Closed-walk bounds for the Kitaev model on a modulated square-octagon lattice, K = (3, 1, 2, 3)

Spins 1/2, with their three Pauli matrices Γ, sit on an infinite square-octagon lattice with a periodic pattern of couplings. Its 2D cell has eight sites (A1, A2, B1, B2, C1, C2, D1, D2), and C2(−1,−1) is C2 shifted by (−1,−1) cells. Each cell's twelve bonds form four symmetry classes:
class 1, K₁ = 3: A1–B1, A1–B2, A2–B1, A2–B2 (making squares)
class 2, K₂ = 1: A1–C2(−1,−1), A2–C1 (making dimers)
class 3, K₃ = 2: C1–D1, C1–D2, C2–D1, C2–D2 (making squares)
class 4, K₄ = 3: B1–D2(0,−1), B2–D1(−1,0) (making dimers)
A site uses a different Γ for each of its bonds in H = Σ K ΓᵢΓⱼ. Bound the ground-state energy per site, e, without assuming a flux sector.

Bounds are rounded outwards (lower ones down, upper ones up), and any percentage after “over” down. Gaps come from the printed bounds.

Kitaev's mapping turns H into free Majorana fermions with conserved bond signs uᵢⱼ = −uⱼᵢ = ±1. For the best signs, e = −⟨|ε|⟩/2, averaged over the eigenvalues ε of Mᵢⱼ = iKuᵢⱼ. Row sums show |ε| ≤ 9. The moments μₙ = ⟨εⁿ⟩ count closed walks, and odd loops cancel against their reverses. Let w₁, w₂, w₃ be the mean product of iu around these loops, from −1 (π flux) to 1:
w₁: A1–B1–A2–B2, one square a cell
w₂: C1–D1–C2–D2, one square a cell
w₃: A1–B1–D2(0,−1)–C1(0,−1)–A2(0,−1)–B2(0,−1)–D1(−1,−1)–C2(−1,−1), two octagons a cell
With ΣK² = 19 at A1, 27 at B1, 9 at C1 and 17 at D1,
  μ₂ = 18
  μ₄ = 592 + 81w₁ + 16w₂
  μ₆ = 22734 + 6804w₁ + 864w₂
  μ₈ = 942577 + 430272w₁ + 43072w₂ + 1296w₃

Cauchy–Schwarz gives e ≥ −√μ₂/2 ≥ −2.1214. An even polynomial that touches t = |ε| from above at 5/2 and 11/2 uses more:
  940775 + 242124t² − 5552t⁴ + 64t⁶ − 901120t = (2t − 5)²(2t − 11)²(311 + 64t + 4t²) ≥ 0.
Averaging gives 901120⟨|ε|⟩ ≤ 3467199 − 14256w₁ − 33536w₂, which is at most 3514991, at w₁ = −1 and w₂ = −1. So e ≥ −3514991/1802240 > −1.9504.

For a trial sector, take u = 1 along each bond as listed, but −1 on A2–B1 and C2–D1, repeated in every cell. Then w₁ = −1, w₂ = −1 and w₃ = −1, and this sector has μ₄ = 495 and μ₆ = 15066. Hölder's inequality gives e ≤ −√(μ₂³/μ₄)/2 ≤ −1.7162, and polynomials under |ε| of degree 8, 12, 16 and 60 give −1.9249, −1.9383, −1.9439 and −1.9449. An uncertified band sum is −1.9449.

Any even polynomial above |ε| on [0, 9] bounds e from below once every loop is given its worst flux. A linear program picks one of each degree, and Sturm's theorem checks it. The last two columns describe the uncertified optimum, and like the gap they use the loop relations.
degree | loop types | e ≥ | with loop relations | relative gap to −1.9449 | touches at t | w₁, w₂, w₃
2 | 0 | −2.1214 | −2.1214 | 9.1% | 4.2 | –
4 | 2 | −2.0600 | −2.0600 | 5.9% | 3.9, 9.0 | −1, −1
6 | 2 | −1.9484 | −1.9484 | 0.18% | 2.2, 5.6 | −1, −1
8 | 3 | −1.9478 | −1.9478 | 0.15% | 2.2, 5.6, 9.0 | −1, −1, −1
10 | 7 | −1.9463 | −1.9462 | 0.067% | 2.2, 4.4, 5.6 | −1.00, −1, −1.00
12 | 11 | −1.9460 | −1.9460 | 0.057% | 2.1, 3.9, 5.6, 9.0 | −1, −1, −1
14 | 23 | −1.9457 | −1.9452 | 0.015% | 2.0, 2.8, 5.6, 6.0 | −1.00, −1.00, −1.00
16 | 60 | −1.9457 | −1.9451 | 0.010% | 1.9, 2.6, 5.5, 5.8, 9.0 | −1.00, −1, −1.00
18 | 134 | −1.9457 | −1.9450 | 0.0051% | 1.9, 2.5, 5.3, 5.6, 5.9 | −1, −1, −1
The 7412 loop relations at degree 18 are among the linear inequalities that follow when two loops' signs fix that of a third.

The best lower bound is the table's entry for degree 18 with loop relations, from a separate polynomial that isn't printed. So −1.9450 ≤ e ≤ −1.9449. At degree 18 with the loop relations, w₁ ≥ −0.99 would force e ≥ −1.9443, so over 99% of those squares have π flux; and w₂ ≥ −0.99 would force e ≥ −1.9446, so over 99% of those squares have π flux; and w₃ ≥ −0.92 would force e ≥ −1.9447, so over 96% of those octagons have π flux.